Free energy of the Ising antiferromagnet on the stacked dice lattice with two types of bond

The infinite stacked dice lattice has sites A, B and C in each cell (x,y,z). With a bare letter meaning cell 0, the bonds of type 1 are the translates of A–B, A–B(−1,0,0), A–B(0,−1,0), B–B(0,0,1), B–C, B–C(−1,0,0) and B–C(0,−1,0); those of type 2 are the translates of A–A(0,0,1) and C–C(0,0,1). Each site has a spin + or −, and δᵢⱼ is 1 for equal spins and 0 otherwise. The Boltzmann weight has a factor (3/5)^δᵢⱼ for each bond of type 1 and (4/5)^δᵢⱼ for each bond of type 2. Up to a shift of the energy's zero, that is H = −ΣJσᵢσⱼ with βJ₁ = −0.255 and βJ₂ = −0.112. Z sums these weights on a box of N sites with free boundaries. Bound p = lim (ln Z)/N, which is −βf per site.

Bounds are rounded outwards (lower ones down, upper ones up), and the gaps between them come from the printed numbers.

Label sublattices by z mod 2, and give the states +, − independent probabilities (2/13, 11/13) on A₀ and C₀; (11/13, 2/13) on A₁ and C₁; (19/20, 1/20) on B₀; (1/20, 19/20) on B₁. By Gibbs–Bogoliubov, p is at least any state's entropy plus its mean log weight, here 0.3524 + 0.4086 ln(3/5) + 0.1736 ln(4/5), so p ≥ 0.1049.

Order the sites by z, then y, then x, then letter, and write the weight as a product of one factor W per site, which depends on that site and on a few earlier ones, its shield. Summing over the last site turns its W into a number R(shield), and so on backwards, so each site multiplies Z by between min R and max R. Moving a positive factor from some sites in one W to their translates in another leaves p unchanged, and can make R more even. Each site is numbered 0, and its shield 1, 2, … is the first k of its list, but always includes those before the semicolon, with which it interacts.
A: B(−1,0,0), B(0,−1,0), A(0,0,−1); C(−1,0,0), C(0,−1,0), B(0,0,−1), B(1,−1,0), C(0,0,−1), A(0,1,−1), A(1,0,−1), C(1,−1,0), B(0,1,−1)
B: A, C(−1,0,0), C(0,−1,0), B(0,0,−1); B(1,−1,0), C(0,0,−1), A(0,1,−1), A(1,0,−1), B(0,1,−1), C(1,−1,0), B(1,0,−1), B(−1,1,−1)
C: B, C(0,0,−1); B(0,1,−1), C(1,−1,0), B(1,0,−1), B(2,−1,0), B(1,−1,0), A(1,1,−1), B(1,1,−1), C(0,1,−1), C(1,0,−1), A(0,2,−1)
Shield states are listed up to reversing all spins.

With nothing moved, only the sites that interact with site 0 matter.
A: W = (3/5)^(δ₀₁ + δ₀₂) · (4/5)^δ₀₃, so R(+++) = 36/125 + 1 = 161/125, R(++−) = 9/25 + 4/5 = 29/25, R(+−+) = R(+−−) = 12/25 + 3/5 = 27/25.
B: W = (3/5)^(δ₀₁ + δ₀₂ + δ₀₃ + δ₀₄), so R(++++) = 81/625 + 1 = 706/625, R(++−−) = R(+−+−) = R(+−−+) = 2×9/25 = 18/25, and otherwise R = 102/125.
C: W = (3/5)^δ₀₁ · (4/5)^δ₀₂, so R(++) = 12/25 + 1 = 37/25, R(+−) = 3/5 + 4/5 = 7/5.
Hence 27/25 × 18/25 × 7/5 ≤ e^(3p) ≤ 161/125 × 706/625 × 37/25, and 0.028 ≤ p ≤ 0.256.

At k = 4, move factors from 2,3 of B to 0,4 of C and 3,4 of B to 0,3 of C.
A: W = (3/5)^(δ₀₁ + δ₀₂) · (4/5)^δ₀₃, so R(++++) = R(+++−) = 36/125 + 1 = 161/125, R(++−+) = R(++−−) = 9/25 + 4/5 = 29/25, and otherwise R = 27/25.
B: W = (3/5)^(δ₀₁ + δ₀₂ + δ₀₃ + δ₀₄) · (6/7)^(δ₂₃ + δ₃₄), so R(++++) = 0.0952 + 0.7347 = 0.8299, R(+++−) = R(+−++) = 0.1851 + 0.5143 = 0.6994, R(++−+) = 0.2160 + 0.6000 = 0.8160, R(++−−) = R(+−−+) = 2×0.30857 ≈ 0.6171, R(+−+−) = 2×0.3600 = 0.7200, R(+−−−) = 0.4408 + 0.1587 = 0.5995.
C: W = (3/5)^δ₀₁ · (4/5)^δ₀₂ · (7/6)^(δ₀₃ + δ₀₄), so R(++++) = 49/75 + 1 = 124/75, R(+++−) = R(++−+) = 14/25 + 7/6 = 259/150, R(++−−) = 12/25 + 49/36 = 1657/900, R(+−++) = 49/60 + 4/5 = 97/60, R(+−+−) = R(+−−+) = 7/10 + 14/15 = 49/30, R(+−−−) = 3/5 + 49/45 = 76/45.
Hence, rounding outwards, 27/25 × 0.5995 × 97/60 ≤ e^(3p) ≤ 161/125 × 0.8300 × 1657/900, and 0.015 ≤ p ≤ 0.226.

Next, arbitrary moved factors are optimized for each side separately, the lower one by a local search. The upper bound is then the Markov entropy decomposition, which replaces the entropy per site by that of a site given its shield. Gaps are relative to Δ = p − 0.0228, the gain over uniformly random states, which is 0.101 at the midpoint of the best bounds.
k | shield states | p ≥ | p ≤ | gap/Δ | time
2 | 14 | 0.028 | 0.256 | 226% | 0.06 s
3 | 16 | 0.028 | 0.220 | 190% | 0.06 s
4 | 24 | 0.028 | 0.200 | 170% | 0.07 s
5 | 48 | 0.053 | 0.178 | 124% | 0.1 s
6 | 96 | 0.074 | 0.164 | 89% | 0.1 s
8 | 384 | 0.078 | 0.158 | 79% | 0.2 s
10 | 1,536 | 0.085 | 0.151 | 65% | 0.8 s
12 | 6,144 | 0.094 | 0.143 | 49% | 6 s

No lower bound in the table beats the product state's, so the result is 0.1049 ≤ p ≤ 0.143. The Bethe approximation, 0.1190, is not excluded by the bounds. At k = 8, the upper bound is 0.256 with nothing moved, no better with one-site factors, 0.159 with pairs, no better with triples and 0.158 with four-site factors, as with all factors.

The local distribution that attains the k = 12 upper bound has, uncertified, ⟨δᵢⱼ⟩ = 0.252 on type 1 and ⟨δᵢⱼ⟩ = 0.309 on type 2, against 0.175 and 0.260 in the product state. With the weight (4/5)^(δᵢⱼ) changed to w^(δᵢⱼ), w = 8/15 gives p ≤ 0.0783 and w = 6/5 gives p ≤ 0.2542. As p is convex in ln w, with slope (2/3)⟨δᵢⱼ⟩ on type 2, chords to p ≥ 0.1049 prove 0.09 ≤ ⟨δᵢⱼ⟩ ≤ 0.56, averaged over bonds of type 2.